29 free fermions in a polyomino of 14 squares

· · A · ·
B C D E ·
F G H I ·
J K L M N

A to N are unit squares. Spinless fermions fill the lowest 29 levels λₙ of the continuum −∇² in their union, which has hard walls. Bound each level and the total energy. Which level is sin πx sin πy?

Bounds are rounded outwards (lower ones down, upper ones up). Gaps and percentages come from the printed bounds.

With area 14, the Li–Yau bound on the sum is 2π×29²/14 ≥ 377.4. Cutting the region into rectangles, and freeing each side that isn't entirely wall, lowers every level. A rectangle's levels are π² times the sum of (half-waves/length)² along x and y:

piece | size | hard on | levels/π²
A | 1×1 | left, right, top | 1 + (1/2)² = 5/4; too high: 1 + (3/2)² = 13/4
BCDEFGHIJKLM | 4×3 | left, bottom | (1/8)² + (1/6)² = 25/576; (3/8)² + (1/6)² = 97/576; (1/8)² + (1/2)² = 17/64; (3/8)² + (1/2)² = 25/64; (5/8)² + (1/6)² = 241/576; (5/8)² + (1/2)² = 41/64; (1/8)² + (5/6)² = 409/576; (7/8)² + (1/6)² = 457/576; (3/8)² + (5/6)² = 481/576; (7/8)² + (1/2)² = 65/64; (5/8)² + (5/6)² = 625/576; (9/8)² + (1/6)² = 745/576; (1/8)² + (7/6)² = 793/576; (7/8)² + (5/6)² = 841/576; (3/8)² + (7/6)² = 865/576; (9/8)² + (1/2)² = 97/64; (5/8)² + (7/6)² = 1009/576; (11/8)² + (1/6)² = 1105/576; (9/8)² + (5/6)² = 1129/576; (7/8)² + (7/6)² = 1225/576; (11/8)² + (1/2)² = 137/64; (1/8)² + (3/2)² = 145/64; (3/8)² + (3/2)² = 153/64; (11/8)² + (5/6)² = 1489/576; (9/8)² + (7/6)² = 1513/576; (5/8)² + (3/2)² = 169/64; (13/8)² + (1/6)² = 1537/576; too high: (13/8)² + (1/2)² = 185/64
N | 1×1 | right, bottom, top | (1/2)² + 1 = 5/4; too high: (3/2)² + 1 = 13/4

Hard partitions raise every level:

piece | size | levels/π²
A, N | 1×1 | 1 + 1 = 2; too high: 1 + 2² = 5
BCDEFGHIJKLM | 4×3 | (1/4)² + (1/3)² = 25/144; (1/2)² + (1/3)² = 13/36; (1/4)² + (2/3)² = 73/144; (3/4)² + (1/3)² = 97/144; (1/2)² + (2/3)² = 25/36; (3/4)² + (2/3)² = 145/144; (1/4)² + 1 = 17/16; 1 + (1/3)² = 10/9; (1/2)² + 1 = 5/4; 1 + (2/3)² = 13/9; (3/4)² + 1 = 25/16; (5/4)² + (1/3)² = 241/144; (1/4)² + (4/3)² = 265/144; 1 + 1 = 2; (5/4)² + (2/3)² = 289/144; (1/2)² + (4/3)² = 73/36; (3/4)² + (4/3)² = 337/144; (3/2)² + (1/3)² = 85/36; (5/4)² + 1 = 41/16; (3/2)² + (2/3)² = 97/36; 1 + (4/3)² = 25/9; (1/4)² + (5/3)² = 409/144; (1/2)² + (5/3)² = 109/36; (7/4)² + (1/3)² = 457/144; (3/2)² + 1 = 13/4; (3/4)² + (5/3)² = 481/144; (5/4)² + (4/3)² = 481/144; too high: (7/4)² + (2/3)² = 505/144

Crouzeix–Raviart levels μₙ on triangles of diameter at most h give 1/λₙ ≤ 1/μₙ + (0.1893h)² (Liu). This proves λ₃₂ ≥ 35.6, which lets the Lehmann–Goerisch method turn 31 piecewise polynomial Ritz functions into lower bounds. Level by level, there are four lower bounds and two upper ones:

n | ≥ cut | ≥ enclosing 5×4 box | ≥ Liu | ≥ Lehmann | ≤ Ritz | ≤ partitioned
1 | 0.42 | 1.01 | 1.64 | 1.65164 | 1.65166 | 1.72
2 | 1.66 | 2.19 | 3.48 | 3.49166 | 3.49167 | 3.57
3 | 2.62 | 2.86 | 4.68 | 4.70597 | 4.70599 | 5.01
4 | 3.85 | 4.04 | 6.40 | 6.43004 | 6.43006 | 6.65
5 | 4.12 | 4.16 | 6.67 | 6.69610 | 6.69611 | 6.86
6 | 6.32 | 5.94 | 9.01 | 9.08306 | 9.08309 | 9.94
7 | 7.00 | 6.02 | 9.73 | 9.78734 | 9.78736 | 10.49
8 | 7.83 | 6.93 | 10.60 | 10.65793 | 10.65795 | 10.97
9 | 8.24 | 7.13 | 11.64 | 11.71255 | 11.71257 | 12.34
10 | 10.02 | 8.78 | 12.84 | 12.92040 | 12.92042 | 14.26
11 | 10.70 | 9.10 | 13.55 | 13.64327 | 13.64329 | 15.43
12 | 12.33 | 10.26 | 15.27 | 15.37027 | 15.37029 | 16.52
13 | 12.33 | 10.48 | 15.58 | 15.68299 | 15.68302 | 18.17
14 | 12.76 | 11.44 | 16.62 | 16.75101 | 16.75103 | 19.74
15 | 13.58 | 11.86 | 18.24 | 18.40071 | 18.40073 | 19.74
16 | 14.41 | 12.33 | 19.49 | 19.65641 | 19.65646 | 19.74
17 | 14.82 | 13.42 | 19.60 | 19.73920 | 19.73921 | 19.81
18 | 14.95 | 14.82 | 19.77 | 19.93955 | 19.93959 | 20.02
19 | 17.28 | 15.42 | 22.42 | 22.64484 | 22.64494 | 23.10
20 | 18.93 | 15.81 | 22.82 | 23.07193 | 23.07201 | 23.31
21 | 19.34 | 16.18 | 24.40 | 24.63000 | 24.63022 | 25.30
22 | 20.99 | 16.67 | 25.35 | 25.63390 | 25.63411 | 26.60
23 | 21.12 | 17.00 | 25.57 | 25.86389 | 25.86413 | 27.42
24 | 22.36 | 18.97 | 27.21 | 27.53382 | 27.53422 | 28.04
25 | 23.59 | 19.73 | 28.89 | 29.28509 | 29.28560 | 29.89
26 | 25.51 | 19.76 | 29.34 | 29.71501 | 29.71580 | 31.33
27 | 25.92 | 19.96 | 30.86 | 31.32972 | 31.33104 | 32.08
28 | 26.06 | 21.73 | 31.00 | 31.43476 | 31.43602 | 32.97
29 | 26.33 | 21.81 | 32.06 | 32.45646 | 32.45944 | 32.97

Below, bracketing sums the cut and partitioned columns, and the finer Liu row and the last row sum theirs. The other rows are separate runs. Rows with a polynomial degree use Lehmann–Goerisch and Ritz, on meshes that are plain or graded towards the re-entrant corners. Liu's totals are compared with the last upper bound.

method | size | total ≥ | total ≤ | gap/upper | time
bracketing | 3 and 3 pieces | 405 | 544 | 26% | –
Liu, h = 0.35 | 636 edges | 451.6 | – | 13% | 90 ms
Liu, h = 0.088 | 10608 edges | 514.7 | – | 1.0% | 2.3 s
degree 2 | 189 functions | no bound, as Ritz value 31 is 36.97 | 544.8 | – | 20 ms
degree 3 | 451 functions | 510 | 522 | 2.3% | 70 ms
degree 3, graded | 757 functions | 514.0 | 521.1 | 1.4% | 0.1 s
degree 5, graded | 3051 functions | 519.9195 | 519.9281 | 0.0017% | 0.4 s

The function sin πx sin πy vanishes on every grid line, so 2π² = 19.739… is an exact level. Only the enclosure of λ₁₇ contains it, so it is that level, and simple. It has 14 nodal domains, where Courant's theorem allows 17.